Blume–Emery–Griffiths model on the square-kagome lattice, with J₁, J₂, K₁ and D

The infinite square-kagome lattice has sites (−1,−1), (1,−1), (−1,1), (1,1) of type A and (3,0), (0,3) of type B, repeated with periods (6,0) and (0,6), with metric R² = x² + y². Each site has a spin S = 0 or ±1, and H = Σ J SᵢSⱼ + Σ K Sᵢ²Sⱼ² + Σ D Sᵢ², counting each pair once, with couplings labelled by symmetry class.

class | R² | example | pairs per site
1 | 4 | (−1,1) to (1,1), A–A | 2/3
2 | 5 | (1,1) to (3,0), A–B | 4/3

Bound the ground-state energy per site, E₀, for (J₁, J₂, K₁, D) = (4, −1, 2, 3), (10, 2, 7, −1), (−4, −1, −4, 1) and (−3, 1, −3, 1).

With spatial averages Q = ⟨S²⟩, C = ⟨SᵢSⱼ⟩ and X = ⟨Sᵢ²Sⱼ²⟩, the energy per site is E = (2/3)J₁C₁ + (4/3)J₂C₂ + (2/3)K₁X₁ + (2/3)DQ_A + (1/3)DQ_B. An inequality that holds in every state of a small cluster can be averaged over all the cluster's symmetry images. That makes it a linear constraint on these moments in any configuration, periodic or not. Below, a, b, c, … are the values on a cluster's sites, in order, and brackets give the classes of their pairs. Each step adds a constraint that the last optimum violates, and minimizes E again. The steps were picked from a wider search, with the final certificate known.

For (4, −1, 2, 3), E = 2Q_A + Q_B + (8/3)C₁ − (4/3)C₂ + (4/3)X₁. Term by term, E ≥ −4 at the moments (Q_A, Q_B, C₁, C₂, X₁) = (0, 0, −1, 1, 0).
On the pair a (−1,1), b (1,1) [types AA; in class 1], ab + a²b² ≥ 0 in all 3² states, so L₁ = C₁ + X₁ ≥ 0. It was −1 at the last optimum; now linear programming gives E ≥ −8/3 at (0, 0, −1, 1, 1).
On (3,0), (1,1) [types BA; in class 2], b² − ab ≥ 0 in all 3² states, so L₂ = Q_A − C₂ ≥ 0. It was −1; now E ≥ −4/3 at (0, 0, −1, 0, 1).
On the sites of L₁, a² + b² − 2a²b² ≥ 0 in all 3² states, so L₃ = Q_A − X₁ ≥ 0. It was −1; now E ≥ −2/3 at (1, 0, −1, 1, 1).
On the sites of L₂, a² − ab ≥ 0 in all 3² states, so L₄ = Q_B − C₂ ≥ 0. It was −1; now E ≥ 0 at (0, 0, 0, 0, 0).
The certificate is E = (8/3)L₁ + (2/3)L₂ + (4/3)L₃ + (2/3)L₄ + (1/3)Q_B, in which no term is negative. From above, a search of periodic cells suggests S = 0 everywhere. Per cell SᵢSⱼ sums to 0 over 4 and 0 over 8 pairs, which matches the optimum, so E₀ = 0.
Relative to the ordering energy (a uniformly random configuration’s energy minus this one’s), 70/27, the gap went 154%, 103%, 51%, 26%, 0, and dropping one constraint reopens it to 103% (L₁), 13% (L₂), 51% (L₃) or 26% (L₄). For general couplings the multipliers are 2J₁/3 on L₁, (2K₁ + 2D − 2J₁)/3 on L₂, (2J₁ − 2K₁)/3 on L₃, (2J₁ − 4J₂ − 2K₁ − 2D)/3 on L₄ and (4J₂ + 2K₁ + 3D − 2J₁)/3 on Q_B. Varying J₂ alone, the proof holds for −5/4 ≤ J₂ ≤ −1/2.

For (10, 2, 7, −1), E = −(2/3)Q_A − (1/3)Q_B + (20/3)C₁ + (8/3)C₂ + (14/3)X₁. With L₁ to L₄, E ≥ −17/3 at (1, 1, −1, −1, 1).
On the triangle a (1,−1), b (3,0), c (1,1) [types ABA; ac in class 1; ab, bc in 2], a² + c² + ab + ac + bc − a²c² ≥ 0 in all 3³ states, so L₅ = 2Q_A + C₁ + 2C₂ − X₁ ≥ 0. It was −2; now E ≥ −11/3 at (1, 1, 0, −1, 0).
On the sites of L₁, −a² − b² + a²b² ≥ −1 in all 3² states, so L₆ = 1 − 2Q_A + X₁ ≥ 0. It was −1; now E ≥ −3 at (1, 1, −1, 0, 1).
The certificate is E + 3 = (16/3)L₁ + (4/3)L₅ + (2/3)L₆ + 2(1 − Q_A) + (1/3)(1 − Q_B). Take S = −1 where x + y ≡ 1, 2 mod 3; otherwise S = +1 (6-site cell). Per cell SᵢSⱼ sums to −4 over 4 and 0 over 8 pairs, which matches the optimum, so E₀ = −3.
Relative to the ordering energy, 38/27 + 3 = 119/27, the gap went 61%, 15%, 0, and dropping one constraint reopens it to 98% (L₁), 61% (L₅) or 15% (L₆). In this structure (0,3) and (3,0) and their periodic copies can each change at no cost, and no two share a term, so the residual entropy is at least (1/3) ln 2 per site.

For (−4, −1, −4, 1), E = (2/3)Q_A + (1/3)Q_B − (8/3)C₁ − (4/3)C₂ − (8/3)X₁. With L₁ to L₆, E ≥ −17/3 at (1, 1, 1, 1, 1).
The certificate is E + 17/3 = (2/3)L₂ + (1/3)L₄ + (8/3)(1 − C₁) + (1/3)(1 − C₂) + (8/3)(1 − X₁). Take S = +1 everywhere. Per cell SᵢSⱼ sums to 4 over 4 and 8 over 8 pairs, which matches the optimum, so E₀ = −17/3.
Relative to the ordering energy, −14/27 + 17/3 = 139/27, dropping one constraint reopens the gap to 6.5% (L₄). Dropping just L₂ costs nothing. As Q_A = 1 + L₂ − (1 − C₂), and Q_A ≤ 1 always, any configuration within ε of E₀ has 1 − 3ε ≤ Q_A ≤ 1.

For (−3, 1, −3, 1), E = (2/3)Q_A + (1/3)Q_B − 2C₁ + (4/3)C₂ − 2X₁. With L₁ to L₆, E ≥ −14/3 at (1, 0, 1, −1, 1).
On the sites of L₂, a² + ab ≥ 0 in all 3² states, so L₇ = Q_B + C₂ ≥ 0. It was −1; now E ≥ −13/3 at (1, 1, 1, −1, 1).
The certificate is E + 13/3 = (2/3)L₃ + (1/3)L₇ + 2(1 − C₁) + (1 + C₂) + (4/3)(1 − X₁). Take S = −1 on type A and S = +1 on type B. Per cell SᵢSⱼ sums to 4 over 4 and −8 over 8 pairs, which matches the optimum, so E₀ = −13/3.
Relative to the ordering energy, −2/9 + 13/3 = 37/9, the gap went 8.1%, 0, and dropping one constraint reopens it to 8.1% (L₇). Dropping just L₃ costs nothing. As Q_B = 1 + L₇ − (1 + C₂), and Q_B ≤ 1 always, any configuration within ε of E₀ has 1 − ε ≤ Q_B ≤ 1.

The searches whose results were kept took 0.2 s.